First stop band for sound in a laminate of three layers

Longitudinal waves cross an infinite laminate of period 1, obeying −(p u′)′ = λ w u with λ = (2πν)². Its layers have thicknesses d = 0.4, 0.1 and 0.5, moduli p = 50, 2 and 5, and densities w = 2, 8 and 3. Bound the frequencies ν₁ and ν₂ at the edges of the first gap.

Bounds are rounded outwards (lower ones down, upper ones up). Percentages come from the printed numbers, and those after “at least” are rounded down.

The edges are the two lowest antiperiodic eigenvalues λⱼ = 1/xⱼ, and by Hadamard's theorem the period's transfer matrix has (2 + tr T)/4 = Π(1 − λxⱼ). A layer with r = d/p, m = wd and φ² = λrm multiplies (u, pu′) by [[cos φ, r sin φ/φ], [−λm sin φ/φ, cos φ]]. The running product T is a power series with exact rational coefficients, shown here cut short and rounded:

through layer | r | m | T₁₁ | T₁₂ | T₂₁ | T₂₂
1 | 0.008 | 0.8 | 1 − 0.0032λ + 1.7067×10⁻⁶λ² | 0.008 − 8.5333×10⁻⁶λ | −0.8λ + 0.00085333λ² | 1 − 0.0032λ + 1.7067×10⁻⁶λ²
2 | 0.05 | 0.8 | 1 − 0.0632λ + 0.00044171λ² | 0.058 − 0.00066187λ | −1.6λ + 0.024747λ² | 1 − 0.0296λ + 0.00018187λ²
3 | 0.1 | 1.5 | 1 − 0.2982λ + 0.012594λ² | 0.158 − 0.010472λ | −3.1λ + 0.27705λ² | 1 − 0.1916λ + 0.0065072λ²

The full, unrounded product has
(2 + tr T)/4 ≈ 1 − 0.12245 λ + 0.004775260 λ² − 7.288633×10⁻⁵ λ³ + 5.888218×10⁻⁷ λ⁴ − 2.939789×10⁻⁹ λ⁵ + …

The xⱼ are the Green's operator's eigenvalues, all positive, and Newton's identities give its traces sₙ = Σ xⱼⁿ:
s₁ = Σr Σm/4 = 0.158×3.1/4 = 0.12245
s₂ ≈ 0.12245 s₁ − 0.004775260 × 2 ≈ 0.005443483
s₃ ≈ 0.12245 s₂ − 0.004775260 s₁ + 7.288633×10⁻⁵ × 3 ≈ 0.0003004829
s₄ ≈ 0.12245 s₃ − 0.004775260 s₂ + 7.288633×10⁻⁵ s₁ − 5.888218×10⁻⁷ × 4 ≈ 1.736973×10⁻⁵
s₅ ≈ 0.12245 s₄ − 0.004775260 s₃ + 7.288633×10⁻⁵ s₂ − 5.888218×10⁻⁷ s₁ + 2.939789×10⁻⁹ × 5 ≈ 1.031393×10⁻⁶

Since x₁ ≤ s₁, ν₁ ≥ 0.454 (Lyapunov, Krein). The ratio sₙ/sₙ₋₁ bounds x₁ from below, being a weighted mean of the xⱼ. Likewise the roots of (s₃ − xs₂)(s₅ − xs₄) = (s₄ − xs₃)² are Ritz values, and bound x₁ and x₂ from below. From these s₂ to s₅, x² − 0.0926975x + 0.00192602 ≈ 0, so x₁ ≥ 0.061254 and x₂ ≥ 0.0314. Each leaves less of s₅ for the other: x₁⁵ + x₂⁵ ≤ s₅, with x₂ ≤ x₁, gives x₁ ≤ 0.063107 and x₂ ≤ 0.0443. The exact traces confirm all four. Without rounding, in terms of ν = 1/(2π√x), and ending at other traces, against a true gap of about 0.17402 (uncertified, from the roots of 2 + tr T):

last trace | ν₁ | ν₂ | share of the gap proved
1 | ≥ 0.454 | ≥ 0.643 | none
2 | [0.585, 0.755] | ≥ 0.696 | none
3 | [0.614, 0.678] | ≥ 0.705 | 15.5%
4 | [0.626, 0.659] | [0.719, 1.577] | 34.5%
5 | [0.6335, 0.6431] | [0.756, 0.898] | 64.9%
6 | [0.6366, 0.6378] | [0.796, 0.823] | 90.9%
7 | [0.63704, 0.63715] | [0.8087, 0.8127] | 98.6%
8 | [0.6370785, 0.6370883] | [0.81075, 0.81135] | 99.8%
9 | [0.6370820, 0.6370830] | [0.811052, 0.811142] | 99.97%

Nine traces take 23 ms and forbid 0.6370830 < ν < 0.811052, a band 24% as wide as its central frequency. By their upper bounds, the two edges supply at least 50% and 31% of s₁, and 80% and 18% of s₃. The travel time is Σ√(rm) ≈ 0.08000 + 0.2000 + 0.3873, so Bragg's condition gives ν ≈ 0.749, inside the gap.